Pairing of 26 active spin-½ fermions in an evenly spaced ladder of 6-fold levels: quasi-spin bounds

The model keeps five levels at ε = 0, 1, 2, 3, 4 (in model units), with room for Ω = 3, 3, 3, 3, 3 time-reversed pairs. All 26 spin-½ fermions are paired (seniority 0). With p_j pairs in level j, and S₊ = Σ S_j₊ creating a pair in any state,
H = 2 p₂ + 4 p₃ + 6 p₄ + 8 p₅ − G S₊S₋, G = 0.25.
Bound the lowest energy E in this sector.

Bounds are rounded outwards (lower ones down, upper ones up), and the terms that go into them to the safe side. Gaps come from the printed numbers, unless stated otherwise.

The levels are quasi-spins 3/2, 3/2, 3/2, 3/2, 3/2, with S_j₊S_j₋ = p_j(Ω_j − p_j + 1). The Fermi sea p = (3, 3, 3, 3, 1) gives E ≤ 44 − 0.25·(3·1 + 3·1 + 3·1 + 3·1 + 1·3) = 40.25. The total quasi-spin is ≤ 15/2, so its Casimir gives S₊S₋ ≤ 13·3 = 39 and E ≥ 44 − 0.25·39 = 34.25. The state φ that attains 39 fills each level to 13/15, and has energy (13/15)·60 − 9.75 ≤ 42.250.

Schur complement. The state φ draws 13 of 15 places without replacement, so its energy variance is (13·2/14)·[360/15 − (60/15)²] ≤ 14.8572. Orthogonal to φ the quasi-spin is ≤ 13/2, so S₊S₋ ≤ 12·2 and H ≥ 44 − 0.25·24 = 38. The lower root of (42.25 − E)(38 − E) = 14.8572 gives E ≥ 35.723.

Hole pairs as bosons. The full levels have Σ 2ε_jΩ_j = 60, and S₊S₋ = S₋S₊ + 11. Since Ω_j − p_j ≥ S_j₋S_j₊/Ω_j, Cauchy–Schwarz shows that each of the 2 missing pairs takes away at most z, for any z > 8 with G Σ Ω_j/(z − 2ε_j) ≤ 1. At z = 9.5698 that sum is 0.25·(3/9.5698 + 3/7.5698 + 3/5.5698 + 3/3.5698 + 3/1.5698) < 1, so E ≥ 60 − 2.75 − 2·9.5698 ≥ 38.110.

Cauchy–Schwarz. Here the hole ordering S₊S₋ = S₋S₊ + 11 does better. With weights w = 0.0863, 0.1121, 0.1599, 0.2789, 0.3628 of sum 1, S₋S₊ ≤ Σ S_j₋S_j₊/w_j, so H ≥ Σ f_j(p_j) − 2.75 with convex f_j:
f₁ = −(0.25/0.0863)(p + 1)(3 − p), increments −2.897, 2.897, 8.691
f₂ = 2 p − (0.25/0.1121)(p + 1)(3 − p), increments −0.230, 4.230, 8.690
f₃ = 4 p − (0.25/0.1599)(p + 1)(3 − p), increments 2.437, 5.563, 8.690
f₄ = 6 p − (0.25/0.2789)(p + 1)(3 − p), increments 5.104, 6.896, 8.689
f₅ = 8 p − (0.25/0.3628)(p + 1)(3 − p), increments 7.311, 8.689, 10.067
The 13 smallest increments end at 8.690 (next: 8.691) and give p = (2, 3, 3, 3, 2), so E ≥ −8.6907 + 6 + 12 + 18 + 13.9327 − 2.75 ≥ 38.492.

Barta. No off-diagonal element of H is positive, so E is at least the least local energy Hψ/ψ of any ψ > 0. With the amplitude Π x_j^p_j on each placement of the 13 pairs, Hψ/ψ = Σ 2ε_j p_j − G[13 + (Σ p_j/x_j)(Σ (Ω_j − p_j) x_j)]. For x = 1, 0.791, 0.582, 0.373, 0.164, the five lowest of the 15 fillings p and the highest are
(1, 3, 3, 3, 3): 60 − 0.25·(13 + 36.2829·2) ≥ 38.608
(3, 1, 3, 3, 3): 56 − 0.25·(13 + 35.7545·1.582) ≥ 38.609
(3, 3, 1, 3, 3): 52 − 0.25·(13 + 34.8465·1.164) ≥ 38.609
(3, 3, 3, 1, 3): 48 − 0.25·(13 + 32.921·0.746) ≥ 38.610
(3, 3, 3, 3, 1): 44 − 0.25·(13 + 26.0878·0.328) ≥ 38.610
(2, 3, 3, 3, 2): 52 − 0.25·(13 + 31.1854·1.164) ≥ 39.675
So E ≥ 38.608.

The projected BCS state (S₁₊ + 0.78 S₂₊ + 0.56 S₃₊ + 0.34 S₄₊ + 0.14 S₅₊)¹³|0⟩/13! has a squared norm of about 1.23×10⁻⁶, the t¹³ coefficient of (1 + t)³ (1 + 0.6084 t)³ (1 + 0.3136 t)³ (1 + 0.1156 t)³ (1 + 0.0196 t)³. It has ⟨p⟩ ≈ 2.96, 2.94, 2.88, 2.68, 1.54 and, from unrounded values, Σ 2ε_j⟨p_j⟩ ≤ 45.80778 and ⟨S₊S₋⟩ ≥ 28.07361, so E ≤ 45.80778 − 0.25·28.07361 ≤ 38.7894. Barta's least and greatest local energies Hψ/ψ for a converged ψ > 0 (15 components, 20 ms) give 38.7841 ≤ E ≤ 38.7842, with ⟨p⟩ ≈ 2.96, 2.93, 2.87, 2.67, 1.56. That upper bound is a gain of 1.4658 on the sea, of which this projected state misses 0.35%.

The column G = 0.25 gives the gap from each lower bound above to 38.7842, as a share of that gain. The other two use their own gains, and retuned, unrounded bounds.
method | G = 0.0625 | G = 0.25 | G = 1 | time
Casimir | 2461% | 309% | 41% | <1 ms
Schur | 3756% | 209% | 4.3% | <1 ms
bosons | 73% | 46% | 12% | 0.1 s
Cauchy–Schwarz | 0.31% | 20% | 12% | 60 ms
Barta | 42% | 12% | 0.44% | 30 ms